Anharmonic zero-point energy of HSF

In dimensionless normal coordinates q ∈ ℝ³, without rotational and Coriolis terms, model HSF by H = Σωᵢ(pᵢ² + qᵢ²)/2 + V₃ + V₄ + 0.6Σqᵢ⁶, with pᵢ = −i∂ᵢ. In cm⁻¹, ω₁ = 2638 (S–H stretch), ω₂ = 1023 (bend) and ω₃ = 779 (S–F stretch), and

V₃ = −278q₁³ + 169q₁q₂² − 72q₁q₂q₃ − 19q₂³ − 36q₂²q₃ − 43q₃³,
V₄ = 37q₁⁴ − 96q₁²q₂² + 27q₁²q₂q₃ − 2.7q₁²q₃² + 6.6q₂⁴ + 2.7q₂²q₃² + 3.4q₃⁴.

These are the leading terms, rounded, of a fit to B3LYP/def2-TZVPP gradients, and the sextic wall is added by hand. Bound the lowest eigenvalue E. All claims are about this model, not about experiment.

Bounds, including any figure marked "at least", are rounded outwards (lower ones down, upper ones up), and the threshold for t is rounded up. Widths and percentages come from the printed numbers.

The wall is needed. Without it, the potential along q = t(1, 1, 0) is 1830.5t² − 128t³ − 52.4t⁴, negative beyond t = 4.82, so a wave packet moved out there has arbitrarily low energy.

The harmonic ground state has energy 2220, plus ¾(37 + 6.6 + 3.4) + ¼(−96 − 2.7 + 2.7) = 11.25 from V₄ and 3.375 from the wall. So E ≤ 2234.625. At second order, V₃'s mean slopes lower this by 332.5²/5276 + 28.5²/2046 + 82.5²/1558 = 25.72, and its three-quantum states by 9.79 (7.32 from q₁³). The result, 2199.12, is no bound.

For polynomials Wᵢ(q), ‖(∂ᵢ + Wᵢ)ψ‖² ≥ 0 says that pᵢ² ≥ ∂ᵢWᵢ − Wᵢ². So E ≥ L if the potential plus Σωᵢ(∂ᵢWᵢ − Wᵢ²)/2 − L is a sum of squares. A semidefinite program finds W and a Gram matrix of size 20, which are then made exact and checked. The slack is the distance from L to the best upper bound, 2200.73, relative to the 33.9 by which the harmonic state lies above that.

terms in Wᵢ | coefficients | L | slack | time
linear | 12 | 1383.6 | 2410% | 100 ms
linear, and qᵢ², qᵢ³ | 18 | 2016.8 | 543% | 100 ms
any quadratic (without qᵢ³) | 30 | 1633.5 | 1670% | 100 ms
cubic in qᵢ and one other mode | 48 | 2178.4 | 66% | 100 ms
any cubic | 60 | 2196.5 | 12% | 100 ms

Ritz's method gives E ≤ 2209.62 with up to 2 quanta (10 states), 2200.82 with up to 4 quanta (35 states), 2200.74 with up to 6 quanta (84 states) and 2200.73 with up to 14 quanta (680 states).

The last certificate's largest terms are

W₁ ≈ 0.995q₁ − 0.103q₁² − 0.088 + 0.03q₂² − 0.019q₁q₂²
W₂ ≈ 0.99q₂ + 0.086q₁q₂ − 0.043q₁²q₂ − 0.025q₂q₃ − 0.021q₁q₃
W₃ ≈ 1.002q₃ − 0.07 − 0.054q₃² − 0.02q₁q₂ − 0.013q₂²

To first order, −278q₁³ calls for 3·(−278)/7914 = −0.11 as the coefficient of q₁² in W₁; the optimum has −0.10. The dual program is a relaxation: it minimizes the energy over moments of q that obey just these inequalities. The next table gives the fall in L when one Wᵢ alone is kept linear, and uncertified moments for linear W / cubic W / the best Ritz state.

mode | loss | ⟨q⟩ | ⟨q²⟩ | ⟨q⁴⟩
1 (2638) | 420 | 0.043 / 0.127 / 0.124 | 0.827 / 0.538 / 0.532 | 23.06 / 0.76 / 0.88
2 (1023) | 20 | −0.066 / 0.028 / 0.028 | 1.024 / 0.511 / 0.509 | 26.74 / 0.80 / 0.77
3 (779) | 30 | 0.092 / 0.104 / 0.102 | 0.730 / 0.514 / 0.511 | 7.40 / 0.79 / 0.79

Of the first row's slack, the second row (one-mode terms) removes 77%, and the fourth (those and pairs of modes) 97%. For this model of HSF, 2196.5 ≤ E ≤ 2200.73, a width of 0.19% of E. The harmonic value 2220 is too high by at least 19, and the second-order one is not excluded. With the wall raised from 0.6, the same methods give [2201.9, 2208.3] (width 6.4) at 1.8 and [2217, 2232] (width 15) at 6.

Gaps and ratios use the printed bounds unless stated. Intermediate decimals and uncertified values are each rounded from full precision, but the second-order result uses the printed terms. The final lower bound is the row 'any cubic', and needs its whole certificate, not just the terms printed.